A particle in a wavy disc with the harmonics 3, 4 and 6

A hard wall follows (1.5ρ cos t, ρ sin t), with ρ = 1 + 0.15 cos 3t + 0.05 cos 4t + 0.02 cos 6t. Bound the lowest eigenvalue λ of the continuum −∇² inside.

Bounds, including those on the sums u and v, are rounded outwards (lower ones down, upper ones up). Percentages come from the printed bounds.

The area is 1.51905π, so Faber–Krahn gives λ ≥ 3.807. In polar coordinates, these two sums solve −∇²ψ = k²ψ exactly, for k = 2.04 and 2.12:

u = J₀(2.04r) − 0.23 J₁(2.04r) cos θ + 0.5 J₂(2.04r) cos 2θ + 0.71 J₃(2.04r) cos 3θ + 0.69 J₄(2.04r) cos 4θ + 0.9 J₅(2.04r) cos 5θ + 1.3 J₆(2.04r) cos 6θ
v = J₀(2.12r) − 0.28 J₁(2.12r) cos θ + 0.39 J₂(2.12r) cos 2θ + 0.58 J₃(2.12r) cos 3θ + 0.26 J₄(2.12r) cos 4θ − 0.09 J₅(2.12r) cos 5θ − 1.6 J₆(2.12r) cos 6θ

Along the part of the wall that symmetry doesn't repeat, with each term rounded to four decimals and left out if that gives zero:

t | r, θ | u on the wall | v on the wall
0° | 1.830, 0.0° | −0.4008 − 0.0092 + 0.2111 + 0.2928 + 0.1659 + 0.0926 + 0.0457 = 0.3981 | −0.4023 + 0.0054 + 0.1530 + 0.2458 + 0.0684 − 0.0107 − 0.0678 = −0.0082
15° | 1.665, 10.1° | −0.3636 − 0.0410 + 0.2205 + 0.2284 + 0.0989 + 0.0408 + 0.0138 = 0.1978 | −0.3840 − 0.0345 + 0.1664 + 0.1953 + 0.0413 − 0.0047 − 0.0207 = −0.0409
30° | 1.329, 21.1° | −0.1476 − 0.0940 + 0.1746 + 0.0822 + 0.0067 − 0.0066 − 0.0051 = 0.0102 | −0.1924 − 0.1055 + 0.1386 + 0.0723 + 0.0029 + 0.0008 + 0.0077 = −0.0756
45° | 1.076, 33.7° | 0.1133 − 0.1065 + 0.0758 − 0.0220 − 0.0230 − 0.0095 − 0.0025 = 0.0256 | 0.0660 − 0.1266 + 0.0616 − 0.0197 − 0.0099 + 0.0011 + 0.0038 = −0.0237
60° | 0.968, 49.1° | 0.2384 − 0.0871 − 0.0248 − 0.0747 − 0.0215 − 0.0025 + 0.0006 = 0.0284 | 0.1938 − 0.1050 − 0.0203 − 0.0671 − 0.0093 + 0.0003 − 0.0009 = −0.0085
75° | 0.957, 68.1° | 0.2519 − 0.0497 − 0.1234 − 0.0785 + 0.0009 + 0.0053 + 0.0009 = 0.0074 | 0.2077 − 0.0600 − 0.1011 − 0.0705 + 0.0004 − 0.0006 − 0.0014 = −0.0255
90° | 1.030, 90.0° | 0.1659 − 0.1874 + 0.0280 − 0.0021 = 0.0044 | 0.1195 − 0.1528 + 0.0121 + 0.0032 = −0.0180
105° | 1.177, 111.9° | 0.0014 + 0.0446 − 0.1557 + 0.1284 + 0.0019 − 0.0138 + 0.0029 = 0.0097 | −0.0465 + 0.0520 − 0.1254 + 0.1141 + 0.0008 + 0.0016 − 0.0044 = −0.0078
120° | 1.312, 130.9° | −0.1318 + 0.0676 − 0.0334 + 0.1491 − 0.0611 + 0.0098 + 0.0033 = 0.0035 | −0.1772 + 0.0763 − 0.0265 + 0.1314 − 0.0260 − 0.0012 − 0.0051 = −0.0283
135° | 1.346, 146.3° | −0.1626 + 0.0817 + 0.0911 + 0.0358 − 0.0487 + 0.0260 − 0.0085 = 0.0148 | −0.2067 + 0.0912 + 0.0722 + 0.0315 − 0.0207 − 0.0031 + 0.0129 = −0.0227
150° | 1.329, 158.9° | −0.1476 + 0.0940 + 0.1746 − 0.0822 + 0.0067 + 0.0066 − 0.0051 = 0.0470 | −0.1924 + 0.1055 + 0.1386 − 0.0723 + 0.0029 − 0.0008 + 0.0077 = −0.0108
165° | 1.353, 169.9° | −0.1680 + 0.0958 + 0.2227 − 0.1624 + 0.0534 − 0.0172 + 0.0046 = 0.0289 | −0.2119 + 0.1066 + 0.1762 − 0.1427 + 0.0227 + 0.0020 − 0.0070 = −0.0541
180° | 1.380, 180.0° | −0.1912 + 0.0931 + 0.2393 − 0.1956 + 0.0749 − 0.0295 + 0.0105 = 0.0015 | −0.2338 + 0.1026 + 0.1888 − 0.1715 + 0.0318 + 0.0035 − 0.0159 = −0.0945

A fine grid with a bound on the second derivative proves u ≥ 0.0013 and v ≤ −0.0062 on the whole wall. As v(0) = 1, a nodal domain of v lies inside, so λ ≤ 2.12² = 4.4944. If u were negative somewhere inside, that nodal domain would have the level 2.04², and so by Faber–Krahn an area of at least 1.389π. For r ≤ 0.4, |Jₘ(x)| ≤ (x/2)ᵐ/m! gives u ≥ J₀(0.816) − 0.145 > 0. The remaining area 1.35905π is too small. So u is positive, and by Barta λ ≥ 2.04² = 4.1616. Linear programs for the coefficients, which must leave a margin for the gaps in the grid, give:

highest order | lower | upper | gap/upper | time
0 | 1.72 | 6.39 | 73% | 0.2 s
1 | 2.20 | 5.46 | 60% | 0.3 s
2 | 3.19 | 4.92 | 35% | 0.4 s
4 | 4.17 | 4.46 | 6.5% | 0.7 s
7 | 4.24 | 4.37 | 3.0% | 0.9 s
11 | 4.284 | 4.333 | 1.1% | 1.3 s
17 | 4.294 | 4.323 | 0.67% | 1.9 s

The best lower bound, 4.294, beats Faber–Krahn by 13%.